Quantum Max Cut on a tree with 11 vertices

On 11 qubits, hᵢⱼ = (1 − SWAPᵢⱼ)/2 projects on a singlet. Bound the top eigenvalue λ of Σ hᵢⱼ over the 10 edges 1–2, 2–3, 2–7, 3–4, 4–5, 4–11, 5–6, 7–8, 8–9, 10–11.

Bounds are rounded outwards (lower ones down, upper ones up). Percentages come from the printed bounds, and the share of λ that the matching achieves is rounded down.

Any state's score bounds λ from below. A maximum cut, {1,3,5,7,9,11} | {2,4,6,8,10}, takes every edge, and scores 10/2 as a product state. Singlets on the matching 2–7, 3–4, 5–6, 8–9, 10–11 leave 1/4 on the other edges, and score 5 + 5/4 = 6.25.

From above, a star of d edges has Σh ≤ (d+1)/2, so the positive parts of 2⟨h⟩ − 1 form a fractional matching. Its dual, yᵢ + yⱼ ≥ 1 with y = 1 on {2,3,5,8,11} (0 elsewhere), gives λ ≤ (10 + 5)/2 = 7.5.

Squares of Hermitian operators are nonnegative, and expand by h² = h and {hᵢⱼ, hᵢₖ} = (hᵢⱼ + hᵢₖ − hⱼₖ)/2. Images are under (5 11)(6 10).
  (2 − (h₁,₂ + h₂,₃ + h₂,₇))² = 4 − 2(h₁,₂ + h₂,₃ + h₂,₇) − 0.5(h₁,₃ + h₁,₇ + h₃,₇), weight 72
  (4 − 3h₃,₄ − (h₄,₅ + h₄,₁₁))² = 16 − 12h₃,₄ − 5(h₄,₅ + h₄,₁₁) − 1.5(h₃,₅ + h₃,₁₁) − 0.5h₅,₁₁, weight 12
  (5 − 2h₄,₅ − 4h₅,₆)² = 25 − 12h₄,₅ − 20h₅,₆ − 4h₄,₆, weight 7, 2 images
  (3 − 2(h₇,₈ + h₈,₉))² = 9 − 6(h₇,₈ + h₈,₉) − 2h₇,₉, weight 24
The weighted sum is ≥ 0, with constant 72×4 + 12×16 + 2×7×25 + 24×9 = 1046. Dropping non-edges, each coefficient of −h should reach 144:
  1–2: 72×2 = 144
  2–3: 72×2 = 144
  2–7: 72×2 = 144
  3–4: 12×12 = 144
  4–5, 4–11: 12×5 + 7×12 = 144
  5–6, 10–11: 7×20 = 140, short by 4 each
  7–8: 24×6 = 144
  8–9: 24×6 = 144
Since h ≤ 1, λ ≤ (1046 + 8)/144 < 7.3195.

Diagonalization certifies 7.03037 ≤ λ ≤ 7.03038. Measured from the lower end, the stars are 6.7% off and these squares 4.1%. At level k of a hierarchy, a semidefinite program finds the best sum of squares of degree-k polynomials in Paulis or swaps:
  Pauli level 1 (39 moments): λ ≤ 10.0001, 42% off
  swap level 1 (609 moments, 0.1 s): λ ≤ 7.0634, 0.47% off
  Pauli level 2 (609 moments, 0.2 s): λ ≤ 7.0374, 0.10% off
  swap level 1 plus products of two edges (1052 moments, 0.7 s): λ ≤ 7.03080, 0.0061% off

Uncertified ⟨h⟩ at swap level 1 (in brackets, the top eigenstate), for one edge of each symmetry class: 0.76 (0.77) on 1–2, 0.56 (0.52) on 2–3, 0.61 (0.61) on 2–7, 0.81 (0.80) on 3–4, 0.52 (0.50) on 4–5, 0.91 (0.92) on 5–6, 0.66 (0.64) on 7–8, 0.81 (0.83) on 8–9.

Total spin 11/2 scores 0. For each lower total spin S, the top eigenvalue, and its bound from swap level 1 with ⟨hS²⟩ = S(S+1)⟨h⟩ imposed:
  S = 9/2, irrep [10,1], dimension 11 − 1 = 10: 2.292; bound 2.294
  S = 7/2, irrep [9,2], dimension 55 − 11 = 44: 4.255; bound 4.351
  S = 5/2, irrep [8,3], dimension 165 − 55 = 110: 5.574; bound 5.813
  S = 3/2, irrep [7,4], dimension 330 − 165 = 165: 6.601; bound 6.765
  S = 1/2, irrep [6,5], dimension 462 − 330 = 132: 7.030; bound 7.064
Only S = 1/2 has a bound reaching λ.

By the printed squares alone, the matching achieves 6.25/7.3195 ≥ 85.3% of λ.